3-state Potts model on the kagome lattice, with J₁, J₂, J₃, J₃′ and J₄

The infinite kagome lattice consists of the integer points (x, y) with x and y not both even, with metric R² = x² + xy + y². Each site has one of 3 colours s, and H = Σ J δ(sᵢ, sⱼ), counting each pair once, with couplings labelled by symmetry class.

class | R² | example | pairs per site
1 | 1 | (1,0) to (0,1) | 2
2 | 3 | (−1,0) to (0,1) | 2
3 | 4 | (0,1) to (2,1), a site at its midpoint | 2
3′ | 4 | (−1,0) to (1,0), no site at its midpoint | 1
4 | 7 | (3,0) to (0,1) | 4

Bound the ground-state energy per site, E₀, for (J₁, J₂, J₃, J₃′, J₄) = (−5, 2, 3, −4, −1), (6, 2, 1, 1, −1) and (−6, 1, 1, 1, 1).

With spatial averages P = ⟨δ(sᵢ, sⱼ)⟩, the energy per site is E = 2J₁P₁ + 2J₂P₂ + 2J₃P₃ + J₃′P₃′ + 4J₄P₄. An inequality that holds in every state of a small cluster can be averaged over all the cluster's symmetry images. That makes it a linear constraint on these moments in any configuration, periodic or not. Below, a, b, c, … are the values on a cluster's sites, in order, and brackets give the classes of their pairs. Each step adds a constraint that the last optimum violates, and minimizes E again. The steps were picked from a wider search, with the final certificate known.

For (−5, 2, 3, −4, −1), E = −10P₁ + 4P₂ + 6P₃ − 4P₃′ − 4P₄. Term by term, E ≥ −18 at the moments (P₁, P₂, P₃, P₃′, P₄) = (1, 0, 0, 1, 1).
On the straight row a (0,1), b (1,1), c (2,1) [ab, bc in class 1; ac in 3], weights 1, −1, 1 give ⟨Σ N²⟩ = 3 − 4P₁ + 2P₃ ≥ 1, or L₁ = 1 − 2P₁ + P₃ ≥ 0. Here N is the total weight of the sites of one colour, and 3 integers with a given sum have the least Σ N² when as equal as possible. It was −1 at the last optimum; now linear programming gives E ≥ −13 at (1/2, 0, 0, 1, 1).
On the right triangle a (−1,0), b (1,0), c (0,1) [bc in 1; ac in 2; ab in 3′], weights 1, −1, 1 give ⟨Σ N²⟩ = 3 − 2P₁ + 2P₂ − 2P₃′ ≥ 1, or L₂ = 1 − P₁ + P₂ − P₃′ ≥ 0. It was −1/2; now E ≥ −11 at (1/2, 0, 0, 1/2, 1).
On (1,0), (−2,1), (0,1) [ac in 1; bc in 3; ab in 4], weights −1, 1, 1 give ⟨Σ N²⟩ = 3 − 2P₁ + 2P₃ − 2P₄ ≥ 1, or L₃ = 1 − P₁ + P₃ − P₄ ≥ 0. It was −1/2; now E ≥ −9 at (1/2, 0, 0, 1/2, 1/2).
The certificate is E + 9 = L₁ + 4L₂ + 4L₃ + P₃, in which no term is negative. From above, a search of periodic cells suggests colour 1 at (1,0), (3,0), (0,1), (3,1), (0,3), (1,3); otherwise colour 2, with periods (4,0), (0,4) (12-site 2×2 cell). Per cell 12 of 24, 12 of 24, 0 of 24, 12 of 12 and 24 of 48 pairs are alike, and the moments are (1/2, 1/2, 0, 1, 1/2), so E₀ = −9.
Relative to the ordering energy (a uniformly random configuration’s energy minus this one’s), −8/3 + 9 = 19/3, the gap went 142%, 63%, 32%, 0, and dropping one constraint reopens it to 16% (L₁), 47% (L₂) or 32% (L₃). The simpler choice of colour 1 everywhere has moments (1, 1, 1, 1, 1), so the certificate's nonzero term is P₃ = 1, and it lies 1 above the lower bound.

For (6, 2, 1, 1, −1), E = 12P₁ + 4P₂ + 2P₃ + P₃′ − 4P₄. With L₁ to L₃, E ≥ −4 at (0, 0, 0, 0, 1).
On (−1,−1), (1,0), (0,1) [bc in 1; ab, ac in 4], weights −1, 1, 1 give ⟨Σ N²⟩ = 3 + 2P₁ − 4P₄ ≥ 1, or L₄ = 1 + P₁ − 2P₄ ≥ 0. It was −1; now E ≥ −2 at (0, 0, 0, 0, 1/2).
On a (1,0), b (0,1), c (1,1), d (2,1), e (1,2) [ab, ac, bc, cd, ce, de in 1; ad, be in 2; ae, bd in 3], unit weights give ⟨Σ N²⟩ = 5 + 12P₁ + 4P₂ + 4P₃ ≥ 4+4+1, or L₅ = −1 + 3P₁ + P₂ + P₃ ≥ 0. It was −1; now E ≥ 0 at (0, 0, 1, 0, 1/2).
On a (0,−1), b (−1,0), c (1,0), d (−1,1), e (0,1) [ab, bd, ce, de in 1; ac, ad, be, cd in 2; ae, bc in 3′], unit weights give ⟨Σ N²⟩ = 5 + 8P₁ + 8P₂ + 4P₃′ ≥ 4+4+1, or L₆ = −1 + 2P₁ + 2P₂ + P₃′ ≥ 0. It was −1; now E ≥ 1 at (0, 0, 1, 1, 1/2).
On a (−1,−1), b (1,−1), c (1,0), d (−2,1), e (0,1), with [ab] for δ(a, b), add these lines, whose means follow the arrows:
  4([bc] + [ce]) → 8P₁
  2[be] + [ad] → 3P₂
  −2([ab] + [de]) → −4P₃
  −2([ae] + [bd]) − 3([ac] + [cd]) → −10P₄
Over 3⁵ states the least sum is −5, so L₇ = 5 + 8P₁ + 3P₂ − 4P₃ − 10P₄ ≥ 0. It was −4; now E ≥ 9/8 at (1/16, 7/16, 3/8, 0, 17/32).
On the regular hexagon a (0,−1), b (1,−1), c (−1,0), d (1,0), e (−1,1), f (0,1), add:
  2([ab] + [ac] + [bd] + [ce] + [df] + [ef]) → 12P₁
  [ad] + [ae] + [bc] + [bf] + [cf] + [de] → 6P₂
  2([af] + [be] + [cd]) → 6P₃′
Over 3⁶ states the least sum is 4, so L₈ = −2 + 6P₁ + 3P₂ + 3P₃′ ≥ 0. It was −5/16; now E ≥ 11/9 at (1/9, 1/3, 1/3, 1/9, 5/9).
The certificate is E − 11/9 = (4/3)L₄ + (38/15)L₅ + (1/15)L₆ + (2/15)L₇ + (14/45)L₈. Take colour 1 where 2x − y ≡ 0, 2, 4, 7, 11, 15 mod 18; colour 2 for 1, 5, 9, 12, 14, 16; otherwise colour 3 (27-site cell). Per cell 6 of 54, 18 of 54, 18 of 54, 3 of 27 and 60 of 108 pairs are alike, which matches the optimum, so E₀ = 11/9.
Relative to the ordering energy, 5 − 11/9 = 34/9, the gap went 138%, 85%, 32%, 5.9%, 2.6%, 0, and dropping one constraint reopens it to 11% (L₄), 59% (L₅), 0.59% (L₆), 5.9% (L₇) or 2.6% (L₈). For general couplings the multipliers are (6J₃ + 2J₃′ − 2J₁ − 8J₄)/3 on L₄, (8J₁ + 6J₃ − 8J₃′ + 8J₄)/15 on L₅, (30J₂ + 12J₃ − 14J₁ − J₃′ − 14J₄)/15 on L₆, (2J₁ − 6J₃ − 2J₃′ + 2J₄)/15 on L₇ and (14J₁ − 30J₂ − 12J₃ + 16J₃′ + 14J₄)/45 on L₈. Varying J₂ alone, the proof holds for 59/30 ≤ J₂ ≤ 37/15.

For (−6, 1, 1, 1, 1), E = −12P₁ + 2P₂ + 2P₃ + P₃′ + 4P₄. With L₁ to L₈, E ≥ −10 at (1, 0, 1, 0, 0).
On (1,0), (−1,1), (0,1) [ac, bc in 1; ab in 2], weights 1, 1, −1 give ⟨Σ N²⟩ = 3 − 4P₁ + 2P₂ ≥ 1, or L₉ = 1 − 2P₁ + P₂ ≥ 0. It was −1; now E ≥ −8 at (1, 1, 1, 0, 0).
On (−1,0), (0,1), (1,1) [bc in 1; ab in 2; ac in 4], weights 1, −1, 1 give ⟨Σ N²⟩ = 3 − 2P₁ − 2P₂ + 2P₄ ≥ 1, or L₁₀ = 1 − P₁ − P₂ + P₄ ≥ 0. It was −1; now E ≥ −20/3 at (2/3, 1/3, 1/3, 0, 0).
On a (3,0), b (0,1), c (1,1), d (1,3) [bc in 1; ac in 2; cd in 3; ab, ad, bd in 4], weights 1, 1, −1, 1 give ⟨Σ N²⟩ = 4 − 2P₁ − 2P₂ − 2P₃ + 6P₄ ≥ 1+1, or L₁₁ = 1 − P₁ − P₂ − P₃ + 3P₄ ≥ 0. It was −1/3; now E ≥ −32/5 at (3/5, 1/5, 1/5, 0, 0).
On the rectangle a (2,−1), b (3,0), c (0,1), d (1,2) [ab, cd in 2; ac, bd in 3; ad, bc in 4], unit weights give ⟨Σ N²⟩ = 4 + 4P₂ + 4P₃ + 4P₄ ≥ 4+1+1, or L₁₂ = −1 + 2P₂ + 2P₃ + 2P₄ ≥ 0. It was −1/5; now E ≥ −108/17 at (21/34, 4/17, 4/17, 0, 1/34).
On a (0,−1), b (1,−1), c (2,−1), d (−1,0), e (1,0), f (−1,1), g (0,1), k (1,1), add:
  −([bc] + [be] + [ce] + [eg] + [ek] + [gk]) − 2([ab] + [ad] + [df] + [fg]) → −14P₁
  3[ck] + 2[af] + [bd] + [bg] + [dg] → 8P₂
  2([ac] + [fk]) − ([bk] + [cg]) → 2P₃
  [de] → P₃′
  2([ak] + [cf]) − ([cd] + [dk]) → 2P₄
Over 3⁸ states the least sum is −6, so L₁₃ = 6 − 14P₁ + 8P₂ + 2P₃ + P₃′ + 2P₄ ≥ 0. It was −4/17; now E ≥ −44/7 at (9/14, 2/7, 2/7, 0, 1/14).
On a cluster of 12 sites, optimized weights (not listed), checked on all 3¹² states, give L₁₄ = 12 − 22P₁ − 2P₂ + 5P₃ + 3P₃′ + 12P₄ ≥ 0. It was −3/7; now E ≥ −37/6 at (5/8, 1/4, 1/4, 1/6, 1/24).
On a (1,−1), b (2,−1), c (1,0), d (3,0), e (−1,1), f (0,1), g (2,1), k (3,1), l (−1,2), m (1,2), o (0,3), p (1,3), add:
  −([ab] + [bc] + [dg] + [dk] + [el] + [fl] + [mo] + [op]) − 4([ac] + [ef] + [gk] + [mp]) − 8([cf] + [gm]) → −40P₁
  4([af] + [ce] + [gp] + [km]) − 2([bd] + [lo]) → 12P₂
  [bf] + [cl] + [dm] + [go] → 4P₃
  −2([bg] + [cd] + [fo] + [lm]) → −8P₃′
  5([ad] + [bk] + [eo] + [lp]) + 2([bm] + [co] + [df] + [gl]) + [al] + [be] + [dp] + [ko] → 32P₄
Over 3¹² states the least sum is −20, so L₁₅ = 5 − 10P₁ + 3P₂ + P₃ − 2P₃′ + 8P₄ ≥ 0. It was −1/4; now E ≥ −721/117 at (49/78, 10/39, 10/39, 1/9, 7/117).
The certificate is E + 721/117 = (25/117)L₁ + (170/117)L₉ + (16/117)L₁₃ + (35/117)L₁₄ + (2/117)L₁₅. Take colour 1 at (1,0), (0,1), (1,1), (2,1), (1,2); colour 2 at (2,−1), (3,0), (−1,2), (−1,3), (0,3); otherwise colour 3, with periods (4,−4), (2,4) (18-site cell). Per cell 24 of 36, 12 of 36, 12 of 36, 4 of 18 and 8 of 72 pairs are alike, and the moments are (2/3, 1/3, 1/3, 2/9, 1/9), so −721/117 ≤ E₀ ≤ −6. The gap, (16/117)·(4/9) + (35/117)·(1/3) + (2/117)·(1/9) = 19/117, comes from L₁₃ = 4/9, L₁₄ = 1/3 and L₁₅ = 1/9. The search did not close it.
Relative to the ordering energy, −1 + 6 = 5, the gap went 80%, 40%, 13%, 8.0%, 7.1%, 5.7%, 3.3%, 3.2%, and dropping one constraint widens it to 4.5% (L₁), 10% (L₉), 3.8% (L₁₃), 5.7% (L₁₄) or 3.3% (L₁₅). The simpler choice of colour 1 at (0,1), (3,1), (3,2); colour 2 at (1,0), (1,3), (2,3); otherwise colour 3, with periods (4,0), (0,4) (12-site 2×2 cell) has moments (7/12, 1/6, 1/6, 1/6, 1/6), so the certificate's nonzero terms are L₁₄ = 13/6 and L₁₅ = 5/6, and it lies (35/117)·(13/6) + (2/117)·(5/6) = 155/234 above the lower bound.

The searches whose results were kept took 1 s.